Two strictly correlated electrons in a double dot

In continuous three-dimensional space, the density ρ is a sum of normalized Gaussians ∝ exp(−a|r − R|²) with centres R on the z axis: weight 1.75 with a = 1 at z = 0 and weight 0.25 with a = 1 at z = 1.5. At distance d the two electrons repel with 1/d. V is the least mean repulsion of any plan, a joint distribution of their positions with density ρ.

Bounds on V are rounded outwards (lower ones down, upper ones up). Percentages come from the printed numbers.

Let s be the distance from the z axis. Each electron has ⟨z⟩ = 0.188, a variance of 0.746 in z, and ⟨s²⟩ = 1.00. The mean d² is at most about 4(0.746 + 1.00), which would need a fixed centre of mass. As 1/d is falling and convex in d², V ≥ 0.378, which misses by 9.1% of V (in percentages, the best upper bound below stands for V). Independent electrons would repel by 0.750 (uncertified).

Putting them on opposite sides of the axis keeps ρ and maximizes d² = (z − z′)² + (s + s′)², which leaves a transport problem in the half-plane of (z, s). On a mesh, a plan that pairs cells gives an upper bound. A bilinear Kantorovich potential with u(r) + u(r′) ≤ 1/d everywhere gives V ≥ ∫ρu. Both allow for the curvature of 1/d, at most 2/d³, inside the cells, and for the density beyond the mesh.
cells | V ≥ | V ≤ | gap/V | time
18×6 | 0.355 | 0.424 | 17% | 0.2 s
30×10 | 0.4035 | 0.4183 | 3.6% | 0.5 s
48×16 | 0.4127 | 0.4167 | 0.96% | 2 s
72×24 | 0.41476 | 0.41620 | 0.35% | 14 s
108×36 | 0.41538 | 0.41600 | 0.15% | 130 s

Moving the dots, with their shapes fixed (72×24 cells):
centres | V ≥ | V ≤
0, 0.375 | 0.4407 | 0.4424
0, 0.75 | 0.4344 | 0.4361
0, 2.25 | 0.3939 | 0.3954

The rest is uncertified, from the finest mesh. For an electron at a given z, the table has the density per unit length, the mean number to its left, its partner's mean position and distance, u on and off the axis, and half the Hartree potential on the axis, which an independent partner would give. Only the potentials' slopes are comparable.
z | per length | number to the left | partner's z | distance | u, s = 0 | u, s = 0.9 | ½v_H
−1 | 0.36 | 0.14 | 0.8 | 2.4 | 0.221 | 0.165 | 0.79
−0.5 | 0.77 | 0.42 | 1.0 | 2.4 | 0.302 | 0.229 | 0.97
0 | 1.00 | 0.88 | 0.7 | 2.4 | 0.363 | 0.264 | 1.07
0.5 | 0.82 | 1.35 | −0.6 | 2.4 | 0.351 | 0.249 | 1.02
1 | 0.47 | 1.67 | −0.7 | 2.4 | 0.266 | 0.196 | 0.87
1.5 | 0.25 | 1.85 | −0.5 | 2.5 | 0.178 | 0.130 | 0.70
2 | 0.13 | 1.94 | −0.3 | 2.7 | 0.097 | 0.064 | 0.57

The plan has a correlation coefficient of −0.61 along the axis and −0.73 across it. Its mean d² is 5.862, against the limit of 6.98, and d has mean 2.415 and spread 0.17. With 1.53 electrons below z = 0.75, both lie on one side of it with probability 0.53; the least possible is 0.53, and independence gives 0.64.